The mean radius and mean inverse square radius of a quark pair in the Cornell potential, for l = 3

One particle moves in the 3D continuum with H = −½∇² + V, where V = −3/(2r) + r. Its lowest state with angular momentum l = 3 is ψ, with energy E₀. Enclose the mean radius ⟨r⟩ and the mean inverse square radius ⟨1/r²⟩, using trial functions that are r³ exp(−κr) times a polynomial of n terms. Bounds are rounded outwards. Widths are taken from the printed bounds; other table entries, intermediate steps and diagnostics use unrounded values.

The bound τ is rounded up, except where it multiplies another number. The table's energies E and the margin after “within” are rounded up too.

As r is convex in 1/r, it lies above its tangent at r = 8/3, 16/3 − 64/(9r). So V ≥ 16/3 − 155/(18r), and the second l = 3 level is at least β = 16/3 − (155/18)²/50 = 2495/648 ≈ 3.850.

Take the radial trial function φ = (1 − 5r)g, with g = r³ exp(−9r/4). Averages over the density g²r² are [rᵏ] = (k + 8)!/(40320×(9/2)ᵏ). Hφ = hg, with h = 55/(2r) − 1641/32 + 437r/32 − 5r². The squared norm is 1 − 20 + 1000/9 = 829/9, while [(1 − 5r)h] = 495/32 − 6041/32 + 4321/8 − 11725/36 + 22000/81 = 405289/1296 ≈ 312.723 and [h²] ≈ 245025/896 − 812295/512 + 3380.860 − 857917/256 + 3108.025 − 120175/81 + 176000/243 ≈ 1065.24. So E ≈ 3.3951, which before rounding leaves the variance σ² ≈ 0.038244. By Temple and Eckart, φ's angle to ψ has tan θ ≤ τ = σ/(β − E) = 0.19556/0.45525 ≈ 0.4296.

A small angle alone does not bound an unbounded A. But expanding ⟨ψ|A|φ⟩ about either state shows that their means differ by at most τ(Δ + Δ_ψ), where Δ and Δ_ψ are the standard deviations of A in φ and ψ. For A = r, φ has ⟨A⟩ = 18562/7461 ≈ 2.488 and ⟨A²⟩ = 150680/22383, so Δ = 0.7365. The gap limits ψ's spread: Aψ's excited part has the energy ½⟨A′²⟩, so Δ_ψ² ≤ ⟨A′²⟩/(2(β − E)) ≤ 1.049². So ⟨A⟩ ≤ 2.488 + 0.4296×(0.7365 + 1.049) ≈ 3.26. From below, A ≥ 0 is enough (Weinhold): ⟨A⟩ ≥ ⟨ψ|A|φ⟩²/2.488 ≥ (2.488 − 0.4296×0.7365)²/(2.488(1 + τ²)) ≈ 1.600.

For A = 1/r², Hardy's inequality for l = 3 gives A ≤ 8T/49. For l = 3, the kinetic energy T obeys T/2 − 3/(2r) ≥ −9/64, so T ≤ 2(H + 9/64). The error δ = φ − ψ cos θ has ‖δ‖² ≤ τ²/(1 + τ²) = 0.156 and, by Temple, ⟨δ|H − E₀|δ⟩ = E − E₀ ≤ σ²/(β − E) = 0.08401. So ⟨δ|T|δ⟩ ≤ 2(0.0840 + 0.156×3.536) ≈ 1.3. In φ, ⟨A⟩ = 39789/185696 ≈ 0.2143, and since √⟨A⟩ is a norm, cos θ √⟨A⟩ in ψ is within 0.456 of 0.4629. That gives [0.000, 0.999].

Each row takes the round κ with the least τ, in a range set by a numerical estimate of ⟨r⟩, with round coefficients up to n = 2 and Ritz vectors beyond, all evaluated in exact rationals. The times leave out the search:
n | κ | ms | E | σ | τ | ⟨r⟩ in φ | in ψ | ⟨1/r²⟩ in φ | in ψ
1 | 7/4 | 0.3 | 3.44643 | 0.432 | 1.08 | 2.571 | [0.49, 4.68] | 0.2188 | [0.00, 3.91]
2 | 9/4 | 0.5 | 3.39507 | 0.196 | 0.430 | 2.488 | [1.60, 3.26] | 0.2143 | [0.000, 0.999]
3 | 8/3 | 1 | 3.38411 | 0.101 | 0.217 | 2.489 | [2.10, 2.87] | 0.2073 | [0.045, 0.510]
4 | 3 | 1 | 3.38202 | 0.0503 | 0.108 | 2.479 | [2.31, 2.67] | 0.2075 | [0.111, 0.338]
6 | 7/3 | 2 | 3.38120 | 0.0123 | 0.0262 | 2.473 | [2.436, 2.517] | 0.2077 | [0.181, 0.236]
8 | 7/2 | 4 | 3.38117 | 0.00165 | 0.00351 | 2.472 | [2.467, 2.479] | 0.2077 | [0.2040, 0.2114]
12 | 3 | 8 | 3.38117 | 4.60×10⁻⁵ | 9.81×10⁻⁵ | 2.47231 | [2.47217, 2.47248] | 0.20767 | [0.20756, 0.20777]

The last intervals are 0.013% and 0.10% of their middles wide. Finite differences (uncertified) give ⟨r⟩ = 2.472 and ⟨1/r²⟩ = 0.2077, and the rest of the spectrum from 4.48, so β keeps 43% of the gap. The worked φ's true tan θ is 0.081, against 0.43. For ⟨r⟩, the true Δ_ψ is 0.654, against the last row's bound of 1.04.